Free energy of the spin-½ XYZ model on the square lattice at T = 10

The infinite square lattice has a site at each integer (x,y). Bonds join sites that differ by (1,0) or (0,1). Each site has Pauli matrices X, Y, Z, and H is the sum of XᵢXⱼ + 2 YᵢYⱼ + 3 ZᵢZⱼ over bonds. Bound f = −T ln tr e^(−H/T) per site.

Bounds are rounded outwards (lower ones down, upper ones up). Gaps and their scale Δ come from the printed numbers, and Δ is rounded up.

Cover the lattice with copies of a tile of N sites. The product of their Gibbs states gives Nf ≤ −T ln tr e^(−H_tile/T) + ⟨cut bonds⟩ (Gibbs–Bogoliubov). For a lower bound, put bonds related by H's symmetries in one class, and divide each coupling in the tile by the share of its class that the tiles keep. H is then the mean of that tiling's symmetric images, and as f is concave in H, Nf is at least the scaled tile's free energy.

The tile 1 = (0,0), 2 = (0,1), repeated by (1,0) and (0,2), has these levels.
even number of ↓: on ↑↑, ↓↓, [3, −1; −1, 3] gives 2, 4
odd number of ↓: on ↑↓, ↓↑, [−3, 3; 3, −3] gives −6, 0
The trace is e^(3/5) + 1 + e^(−1/5) + e^(−2/5) ≈ 4.3112, and the cut bonds average zero, so f ≤ −7.3060. Scaling 1–2 by 4 makes the trace e^(12/5) + 1 + e^(−4/5) + e^(−8/5) ≈ 12.6744, so f ≥ −12.6980.

The tile 1 = (0,−1), 2 = (0,0), 3 = (0,1), repeated by (1,0) and (0,3), has these levels.
even number of ↓: on ↑↑↑, ↑↓↓, ↓↑↓, ↓↓↑, [6, −1, 0, −1; −1, 0, 3, 0; 0, 3, −6, 3; −1, 0, 3, 0] gives −8.226, 0, 1.822, 6.404
odd number of ↓: on ↑↑↓, ↑↓↑, ↓↑↑, ↓↓↓, [0, 3, 0, −1; 3, −6, 3, 0; 0, 3, 0, −1; −1, 0, −1, 6] gives −8.226, 0, 1.822, 6.404
With them unrounded, the trace is 2e^(0.82262) + 2 + 2e^(−0.1822) + 2e^(−0.6404) ≈ 9.274, so f ≤ −7.4240. Scaling 1–2, 2–3 by 3 makes the trace 2e^(2.468) + 2 + 2e^(−0.55) + 2e^(−1.92) ≈ 27.045, so f ≥ −10.9917.

The tile 1 = (0,−1), 2 = (1,−1), 3 = (0,0), 4 = (1,0), repeated by (2,0) and (0,2), has these levels.
even number of ↓: the characteristic polynomial has the factor E³ − 224E + 768, and the levels are −16.452, −12, 0 (×3), 3.645, 12, 12.808
odd number of ↓: −8, −4, 0 (×4), 4, 8
With them unrounded, the trace is e^(1.65) + e^(6/5) + e^(4/5) + e^(2/5) + 7 + … ≈ 21.613, so f ≤ −7.6832. Scaling 1–2, 1–3, 2–4, 3–4 by 2 makes the trace e^(3.29) + e^(12/5) + e^(8/5) + e^(4/5) + 7 + … ≈ 53.3588, so f ≥ −9.9426.

These are the bounds from the most compact tiles found, with times that leave out that search.
N | bonds kept | f ≥ | f ≤ | time
2 | 1 of 4 | −12.6980 | −7.3060 | <0.01 s
3 | 2 of 6 | −10.9917 | −7.4240 | <0.01 s
4 | 4 of 8 | −9.9426 | −7.6832 | <0.01 s
6 | 7 of 12 | −9.4906 | −7.8030 | 0.01 s
8 | 10 of 16 | −9.3162 | −7.8632 | 0.03 s
9 | 12 of 18 | −9.1672 | −7.9240 | 0.1 s

Now order the sites by y, then x. Give each a shield, a few earlier sites, and let h be its bonds to earlier sites. By strong subadditivity, f is at least the mean over sites of ⟨h⟩ − T[S(site and shield) − S(shield)]. Each term alone is at least −T ln λmax(R), where R is e^(−h/T) traced over the site.
(0,0) has the earlier neighbours (−1,0), (0,−1), and R has eigenvalues 2.000, 2.243, 2.453, 2.579. Its shield then grows by (1,−1), (2,−1), (3,−1), (−2,0).
So −10 ln(2.579) gives f ≥ −9.48. The Markov entropy decomposition instead minimizes that mean over density matrices that agree wherever their images under H's symmetries overlap, with shields grown to k sites. Its gap to the best tiling's f ≤ −7.9240 is given relative to Δ = 1.54, the most that the best lower bound lets f lie below −T ln 2.
k | unknown averages | f ≥ | gap/Δ | time
2 | 6 | −9.0346 | 72% | 0.04 s
3 | 24 | −8.5885 | 43% | 0.04 s
4 | 108 | −8.5102 | 38% | 0.1 s
5 | 474 | −8.4988 | 37% | 2 s
6 | 1590 | −8.4709 | 36% | 96 s

These are some uncertified averages in the density matrices that attain those bounds, with a dash where none of them holds the sites.
average | k = 2 | k = 3 | k = 6
⟨XX⟩ on (0,0), (1,0) | −0.136 | −0.135 | −0.140
⟨YY⟩ on (0,0), (1,0) | −0.211 | −0.205 | −0.210
⟨ZZ⟩ on (0,0), (1,0) | −0.495 | −0.412 | −0.352
⟨ZZ⟩ on (0,0), (1,−1) | 0.805 | 0.355 | 0.200
⟨ZZ⟩ on (−1,0), (1,−1) | – | −0.685 | −0.133

For comparison, the high-temperature series −T ln 2 − 14T⁻¹ − 12T⁻² + (49/3)T⁻³ is no bound. It is set beside the bounds on f here.
T | k = 4 ≥ | tiles ≤ | series
40 | −28.085 | −27.964 | −28.083
20 | −14.600 | −14.347 | −14.591
10 | −8.511 | −7.924 | −8.435
5 | −6.814 | −5.408 | −6.615
5/2 | −6.911 | −4.816 | −8.208